Nucleation of superconductivity in a film in a stepped magnetic field

The linearized Ginzburg–Landau operator H = −∂²/∂x² + (−i∂/∂y − A(x))² + V(x) acts in the continuum strip, with ∂ψ/∂x = 0 at x = 0 and ∂ψ/∂x = 0 at x = 1.5. The field B = A′ is 0 for 0 < x < 1 and 1 for 1 < x < 1.5, and A(0) = 0. V is 0.5 for 1 < x < 1.5, and otherwise 0. Enclose E, the bottom of the spectrum.

Bounds are rounded outwards (lower ones down, upper ones up), and the least values of G and the parabolas' minima are rounded down. Gaps come from the printed numbers.

Here A = 0 and x − 1 in turn. For ψ = e^(iky)f(x), the potential for f is (A − k)² + V, with lowest level E(k).

From above, take f = 16 − x² on 0 < x < 1.5.
x | ∫f² | ∫f′² | ∫Af² | ∫A²f²
0 to 1 | 3683/15 | 4/3 | 0 | 0
1 to 1.5 | 49913/480 | 19/6 | 48473/1920 | 111371/13440
The best k is ⟨A⟩ ≈ 0.0722, with energy 0.0129 + 0.0237 − 0.0052 + 0.1488 (the last from V), so E ≤ 0.181.

At k = 0.1, for any continuous F, expanding ∫(f′ + Ff)² ≥ 0 bounds E(k) by the least of G = F′ − F² + (A − 0.1)² + V.
x | F | G | least
0 to 0.25 | 0.16x | 0.17 − 0.0256x² | 0.168
0.25 to 0.5 | 0.16x | 0.17 − 0.0256x² | 0.163
0.5 to 0.75 | 0.16x | 0.17 − 0.0256x² | 0.155
0.75 to 1 | −0.03 + 0.2x | 0.2091 + 0.012x − 0.04x² | 0.181
1 to 1.25 | 0.49 − 0.32x | 1.1499 − 1.8864x + 0.8976x² | 0.158
1.25 to 1.5 | 0.54 − 0.36x | 1.0584 − 1.8112x + 0.8704x² | 0.154
The boundary terms have the right sign, as F(0) = 0 ≥ 0 and F(1.5) = 0 ≤ 0, so E(0.1) ≥ 0.154, against an uncertified estimate of 0.177.

A ranges from 0 to 0.5, and beyond those k the potential only rises. In between, E(k) − k² is a minimum of functions linear in k, so it's concave and lies above its chords. Fine step potentials bound E(k) at each node:
k | E(k) ≥ | parabola below E back to the last node (rounded) | its minimum
0 | 0.181 | – | –
0.5 | 0.357 | k² − 0.1480k + 0.1810 | 0.175 at 0.07
The weakest stretch, 0 to 0.5, gives E ≥ 0.175.

Finite elements at k = 0.072 give E ≤ 0.176437. Adding nodes where the bound is weakest, with each E(k) bounded to five places:
nodes | weakest k | lower | gap/max abs(B) | seconds
2 | 0.07 | 0.17607 | 3.7e-4 | 0.03
3 | 0.07 | 0.176403 | 3.4e-5 | 0.05
With 3 nodes, the parabolas stay above the unrounded upper bound outside [0, 0.1], so any minimizing k lies there.

At k = 0.072, ⟨x⟩ ≈ 0.71, ⟨(A − k)²⟩ ≈ 0.0187 and E″ ≈ 2.0, and the regions hold 0.7062 and 0.2938 of the state (uncertified).